Quantum bond vibrations in a C₃₀H₁₈ skeleton with seven six-membered rings

In a Su–Schrieffer–Heeger model without Coulomb terms, 30 π electrons in all, each of spin ½, move on 30 carbon atoms, bonded along 1–2–3–4–5–6–7–8–9–10–11–12–13–14–15–16–17–18–1, 4–17, 5–14, 6–11, 7–30–29–28–27–8, 9–26–25–24–23–10, 12–22–21–20–19–13. The one-electron matrix h has −t on each of the 36 bonds, and each t is the coordinate of its own untruncated oscillator, with the potential (t − 1)²/κ and the quantum ω. In units of an unstrained bond's hopping, κ = 0.5 and ω = 0.1. Enclose the ground energy E, counted from the free oscillators' zero-point energy.

Bounds are rounded outwards (lower ones down, upper ones up), and both terms of a bond's energy are rounded so as to lower it. The tables' gaps come from the printed numbers.

At t = 1, det(x + h) = (x − 1)(x + 1)(x²⁸ − 35x²⁶ + 541x²⁴ − 4886x²² + 28747x²⁰ − 116300x¹⁸ + 332812x¹⁶ − 682406x¹⁴ + 1004052x¹² − 1050679x¹⁰ + 766054x⁸ − 375236x⁶ + 115945x⁴ − 20050x² + 1444). The occupied Hückel levels are −2.643, −2.340, −2.165, −1.962, −1.719, −1.640, −1.359, −1.312, −1.249, −1.118, −1.000, −0.830, −0.790, −0.668, −0.471, which before rounding give −42.531. A Lewis structure that doubles 1–18, 2–3, 4–17, 5–14, 6–11, 7–30, 8–27, 9–26, 10–23, 12–22, 13–19, 15–16, 20–21, 24–25, 28–29, at t = 1.5, gives E ≤ −15·2.5 = −37.5.

At any geometry the electrons' energy is at least −tr|X|, with X = h − μ, and tr|X| ≤ tr(A + XA⁻¹X)/2 for every matrix A > 0. That is quadratic in the t's, so H lies above a set of softened harmonic oscillators. For μ = 0 and a diagonal A, each atom adds −A/2. A bond gains −ct², with c the mean of 1/A on its two atoms, and its ground energy is −c/(1 − κc) + (ω/2)(√(1 − κc) − 1).
A = 2.1, as in McClelland's bound, gives E ≥ −30·1.05 − 36(0.625 + 0.0064) = −54.2304. Better, take A = 1.9 on the 18 atoms with two bonds and 2.3 on the twelve atoms with three bonds:
13 bonds of type 2–2: c = 10/19, 1 − κc = 14/19, energy −0.7143 − 0.0071
ten bonds of type 2–3: c = 210/437, 1 − κc = 332/437, energy −0.6326 − 0.0065
13 bonds of type 3–3: c = 10/23, 1 − κc = 18/23, energy −0.5556 − 0.0058
So E ≥ −(18·1.9 + 12·2.3)/2 − 13·0.7214 − 10·0.6391 − 13·0.5614 = −53.9674.

From above, relaxing the bonds to t = 1 + κp, with p the bond order, moves the levels to −3.36, −3.01, −2.80, −2.57, −2.26, −2.13, −1.76, −1.70, −1.61, −1.46, −1.32, −1.11, −1.06, −0.89, −0.66, at an elastic cost of 6.436. From the unrounded levels, that determinant gives E ≤ −48.953, and mixing in states with one phonon and one electron–hole pair gives E ≤ −49.040 (50 ms). The unrounded levels' HOMO–LUMO gap goes from 0.941 to 1.312. The tables give upper minus lower bound relative to the upper bound's gain over Hückel, here 6.509. The choice A = |X|, with μ at the Fermi level, makes the inequality exact at one geometry. At the relaxed one its diagonal is 1.77, 1.76, 1.72, 2.02, 1.97, 1.97, 2.02, 2.01, 2.01, 2.03, 1.95, 2.03, 2.02, 2.00, 1.73, 1.70, 2.05, 1.71, 1.72, 1.76, 1.77, 1.72, 1.72, 1.77, 1.76, 1.73, 1.73, 1.76, 1.77, 1.72. The first two rows are worked above, and each later bound is a separate certificate with a full matrix A.
A | E ≥ | gap
a number | −54.2304 | 80%
by number of bonds | −53.9674 | 76%
|X| with every t ≈ 1.30 | −49.339 | 4.6%
|X| at the relaxed geometry | −49.283 | 3.7%
optimized (20 ms) | −49.281 | 3.7%

At the relaxed geometry the comparison potential touches the true one and is convex, so for classical nuclei that geometry is the global minimum (to 10⁻⁶ in energy). The optimized A leaves frequencies of 0.76 to 0.89 times ω. Against the determinant it loses 0.328, 0.74% of that in the potential's minimum and 99.26% in zero-point energy, while the phonon admixture gains 0.087. Uncertified:
bonds | Hückel p | relaxed t | mean t in the lower bound
1–2 | 0.62 | 1.30 | 1.30
1–18, 2–3 | 0.71 | 1.36 | 1.36
3–4 | 0.58 | 1.29 | 1.28
4–5, 5–6 | 0.49 | 1.24 | 1.24
4–17 | 0.53 | 1.28 | 1.27
5–14 | 0.58 | 1.31 | 1.30
6–7 | 0.45 | 1.22 | 1.22
6–11 | 0.62 | 1.32 | 1.32
7–8 | 0.55 | 1.29 | 1.28
7–30 | 0.59 | 1.30 | 1.29
8–9 | 0.44 | 1.21 | 1.21
8–27, 9–26 | 0.60 | 1.30 | 1.30
9–10 | 0.55 | 1.28 | 1.28
10–11, 13–14 | 0.46 | 1.22 | 1.22
10–23, 13–19 | 0.59 | 1.29 | 1.29
11–12 | 0.47 | 1.23 | 1.23
12–13 | 0.54 | 1.28 | 1.28
12–22 | 0.58 | 1.29 | 1.29
14–15 | 0.54 | 1.26 | 1.26
15–16 | 0.75 | 1.39 | 1.38
16–17 | 0.53 | 1.25 | 1.25
17–18 | 0.57 | 1.28 | 1.28
19–20, 21–22 | 0.70 | 1.36 | 1.35
20–21 | 0.62 | 1.31 | 1.30
23–24, 29–30 | 0.70 | 1.35 | 1.35
24–25, 28–29 | 0.63 | 1.31 | 1.31
25–26, 27–28 | 0.69 | 1.35 | 1.35

one change | range of relaxed t | E ≥, relaxed A | E ≥, optimized A | E ≤ | gap
ω = 0.03 | as above | −49.053 | −49.052 | −48.980 | 1.1%
ω = 0.3 | as above | −49.941 | −49.920 | −49.187 | 11%
ω = 0.5 | as above | −50.600 | −50.544 | −49.309 | 18%
ω = 1 | as above | −52.245 | −52.041 | −49.551 | 35%
κ = 0.1 | 1.04 to 1.08 | −43.889 | −43.889 | −43.834 | 4.2%
κ = 0.2 | 1.09 to 1.15 | −45.243 | −45.242 | −45.137 | 4.0%
κ = 0.3 | 1.13 to 1.23 | −46.592 | −46.591 | −46.438 | 3.9%
κ = 1.2 | 1.47 to 1.96 | −58.649 | −58.641 | −58.147 | 3.2%
κ = 1.5 | 1.56 to 2.22 | −62.654 | −62.643 | −62.060 | 3.0%